The best order of 6 unequal inverse-square repellers on a ring

6 classical particles move on a circle of radius 1: 3 of kind A (charge q = 2), 2 of kind B (charge q = 3) and 1 of kind C (charge q = 4). A pair at chord distance r adds qq′/r². Find the order in the ground state, and enclose its energy E₀.

Bounds, including the cost of other orders, are rounded outwards (lower ones down, upper ones up) after allowing for numerical error, which can move even a round value, and the closest rival's energy is rounded down and its slack up. Percentages come from the printed bounds.

Clusters first. Each pair is best off diametrically opposite, which gives AA 3 × 1, AB 6 × 1.5, AC 3 × 2, BB 1 × 2.25, BC 2 × 3. So E₀ ≥ 26.25. The sum of a triple's three such pair energies has the minimum (certified as below) AAA 4.000 (×1), AAB 5.303 (×6), AAC 6.562 (×3), ABB 6.956 (×3), ABC 8.552 (×6), BBC 10.968 (×1). Each pair lies in 4 triples, and dividing the total by 4 gives E₀ ≥ 34.66. The 15 clusters of 4, divided by 6, give 43.02. The 6 clusters of 5, divided by 4, give 51.40.

In a fixed cyclic order a pair's angle θ stays between 0 and 2π, and with r = 2 sin(θ/2) its energy has a second derivative of at least (1/8)qq′. Under shifts δ with Σqδ = 0, the pairs' Taylor terms ½ × (1/8)qq′(δ − δ′)² add up to Σqδ², as Σq = 16. So trial angles with net torques G (per radian) bound their whole order by E ≥ E_trial − Σ (1/4)G²/q. Take ABABAC at 0, 58.3, 116.4, 174.5, 232.8, 296.4 degrees. For each later particle, a row gives the distance, the pair energy and the torque on that particle, each calculated from the angles.
A₁ | 0.974, 6.322067, 11.3352 | 1.7, 1.384433, 0.8584 | 1.998, 1.503461, 0.0722 | 1.791, 1.246417, −0.6187 | 1.054, 7.202473, −11.6164
B₂ | 0.971, 6.36184, 11.4535 | 1.698, 3.121736, 1.9431 | 1.998, 1.503461, 0.0722 | 1.748, 3.925575, −2.1805
A₃ | 0.971, 6.36184, 11.4535 | 1.7, 1.384433, 0.8584 | 2, 2, 0
B₄ | 0.974, 6.322067, 11.3352 | 1.748, 3.925575, 2.1805
A₅ | 1.054, 7.202473, 11.6164
particle | G | slack
A₁ | −0.0307 | 0.000118
B₂ | 0.0469 | 0.000183
A₃ | 0 | 0
B₄ | −0.0469 | 0.000183
A₅ | 0.0307 | 0.000118
C₆ | 0 | 0
The rows' pair energies sum to 17.658851 + 14.912612 + 9.746273 + 10.247642 + 7.202473. The minimum for ABABAC is therefore in [59.76724, 59.76786].

trial for ABABAC | lower | upper | gap/E₀
equal spacing | 56.9 | 60.1 | 5.4%
equilibrium rounded to 5° | 55.7 | 60.0 | 7.2%
equilibrium rounded to 1° | 59.64 | 59.78 | 0.23%
equilibrium rounded to 0.1° | 59.76724 | 59.76786 | 0.0010%
Measured from the final upper bound, the cluster bounds leave 56%, 42%, 28% and 14%.

The closest rival, AABBAC, taken at 0, 51.8, 109.7, 174.7, 233.2, 296.8, has the torques 0.024, −0.034, 0.068, −0.025, 0.002, −0.035, so it can't go below its energy less its slack, 59.8227 − 0.0008 = 59.8219. Certifying all 6 orders (up to rotation and reflection) at their equilibria, in interval arithmetic, took under 0.01 s.
rank | order | spacings, each to the nearest degree | E, at least
1 | ABABAC | 58, 58, 58, 58, 64, 64 | 59.76782
2 | AABBAC | 52, 58, 65, 58, 64, 63 | 59.8226
3 | AABABC | 52, 58, 58, 58, 71, 63 | 59.887
4 | AABACB | 52, 58, 58, 64, 71, 58 | 59.899
5 | AAABBC | 51, 51, 58, 65, 71, 63 | 59.980
6 | AAABCB | 51, 51, 58, 71, 71, 58 | 60.048
The first equilibrium's energy is at most 59.76783. So 59.76782 ≤ E₀ ≤ 59.76783, and the ground state is ABABAC. Any inequivalent order costs at least 0.054 more, about 0.090% of E₀.